Partition function of an Ising spin glass on a random cubic graph

Spins σ = ±1 on sites a to n have H = −ΣJσσ′ over 21 bonds.
J = 1: ae, bh, dh, ei, fj, gi, gl, mn
J = −1: ab, am, bj, ce, cf, cl, df, dg, hj, ik, km, kn, ln
Bound ln Z at kT = 2.

Bounds are rounded outwards (lower ones down, upper ones up), and the gaps between them come from the printed numbers.

As a trial state, keep only the tree ae, am, bj, ce, cf, cl, df, fj, gi, gl, hj, kn, mn. Correlations multiply along it, with t = tanh(1/2) = 0.4621, so the other bonds' J⟨σσ⟩ are: ab via ecfj, t⁵; bh via j, t²; dg via fcl, t⁴; dh via fj, t³; ei via clg, t⁴; ik via glceamn, −t⁸; km via n, t²; ln via ceam, t⁵. Gibbs–Bogoliubov adds (2t² + t³ + 2t⁴ + 2t⁵ − t⁸)/T to 14 ln 2 + 13 ln cosh(1/2), so ln Z ≥ 11.594. Retuning the tree's correlations gives 11.851, with hj moving most, to −0.81.

If a random tree contains each bond with probability ρ, then H is the mean of tree models with couplings J/ρ, and convexity bounds ln Z from above. With the two trees
ab, ae, am, bh, cf, dg, ei, fj, gi, hj, kn, ln, mn
ab, bh, bj, ce, cf, cl, df, dh, gi, gl, ik, km, ln
equally likely, ln Z ≤ 14 ln 2 + 5 ln cosh(1/2) + 8 ln cosh(1) ≤ 13.775. Over all 32,392 spanning trees, ρ is the effective resistance: it runs from about 0.54 on hj to about 0.72 on ab. The unrounded values give 13.565.

Any n sites can hold Σρ ≤ n − 1, and within that limit the best ρ evens out |J|/ρ. The densest part is the whole graph, with Σ|J| = 21 for 13 tree bonds. So ln Z ≤ 14 ln 2 + 13 ln cosh(21/26) ≤ 13.551, whatever the signs.

Splitting Z by the relative signs of some spins merges them into one, which feels the sum of their fields. Each line bounds one branch's ln Z with its own best ρ, after any constant ΣJσσ′/T among the merged spins.
d = j: field −b − g; 13 ln 2 + 10 ln cosh(3/4) + 2 ln cosh(1/2) ≤ 11.8339
d = −j: field b − 2f − g + 2h; 13 ln 2 + 3 ln cosh(1) + 9 ln cosh(5/6) ≤ 13.1311
d = j = h: field −g; 12 ln 2 + 8 ln cosh(3/4) + 3 ln cosh(1/2) ≤ 10.7443
d = j = −h: field −2b − g; 12 ln 2 + ln cosh(1) + 9 ln cosh(7/9) + ln cosh(1/2) ≤ 11.3569
d = −j = h: field 2b − 2f − g; 1 + 12 ln 2 + 2 ln cosh(1) + 9 ln cosh(5/6) ≤ 13.0041
d = −j = −h: field −2f − g; −1 + 12 ln 2 + ln cosh(1) + 9 ln cosh(7/9) + ln cosh(1/2) ≤ 10.3569
d = j = h = i: field e − k; 11 ln 2 + 2 ln cosh(3/4) + 5 ln cosh(7/10) + 3 ln cosh(1/2) ≤ 9.638
d = j = h = −i: field −e − 2g + k; 11 ln 2 + ln cosh(1) + 7 ln cosh(11/14) + 2 ln cosh(1/2) ≤ 10.268
d = j = −h = i: field −2b + e − k; 11 ln 2 + ln cosh(1) + 5 ln cosh(4/5) + 2 ln cosh(3/4) + 2 ln cosh(1/2) ≤ 10.269
d = j = −h = −i: field −2b − e − 2g + k; 11 ln 2 + 2 ln cosh(1) + 7 ln cosh(6/7) + ln cosh(1/2) ≤ 10.920
d = −j = h = i: field 2b + e − 2f − k; 1 + 11 ln 2 + 2 ln cosh(1) + 7 ln cosh(6/7) + ln cosh(1/2) ≤ 11.920
d = −j = h = −i: field 2b − e − 2f − 2g + k; 1 + 11 ln 2 + 3 ln cosh(1) + 7 ln cosh(13/14) ≤ 12.590
d = −j = −h = i: field e − 2f − k; −1 + 11 ln 2 + ln cosh(1) + 7 ln cosh(11/14) + 2 ln cosh(1/2) ≤ 9.268
d = −j = −h = −i: field −e − 2f − 2g + k; −1 + 11 ln 2 + 2 ln cosh(1) + 7 ln cosh(6/7) + ln cosh(1/2) ≤ 9.920
The table sums Z over these branches and those of further splits, giving each its own retuned tree for the lower bound. The spins are picked greedily for the upper bound, in an untimed search. Gaps are relative to ln Z − 14 ln 2, which by enumeration is 2.800.
spins merged | ln Z ≥ | ln Z ≤ | gap | time
dj | 11.982 | 13.373 | 50% | 0.1 s
djh | 12.016 | 13.318 | 47% | 0.2 s
djhi | 12.164 | 13.310 | 41% | 0.4 s
djhia | 12.307 | 13.138 | 30% | 0.7 s
djhiak | 12.382 | 12.856 | 17% | 1 s
djhiakl | 12.471 | 12.752 | 10% | 2 s
djhiaklc | 12.500 | 12.525 | 0.89% | 1 s

Of two rings of 3 bonds, none is frustrated; of one ring of 4 bonds, none is frustrated. Enumeration gives the levels −19 (×2), −17 (×6), −15 (×12), −13 (×58), … and ln Z = 12.504. Bethe's choice ρ = 1 gives 12.226, which the bounds already show to be too low. At other temperatures, without branching, ln Z is bounded as follows.
T | tree ≥ | exact | reweighted ≤
8 | 9.81 | 9.87 | 9.97
4 | 10.15 | 10.39 | 10.74
1 | 20.03 | 20.18 | 22.20
1/2 | 38.74 | 38.75 | 42.72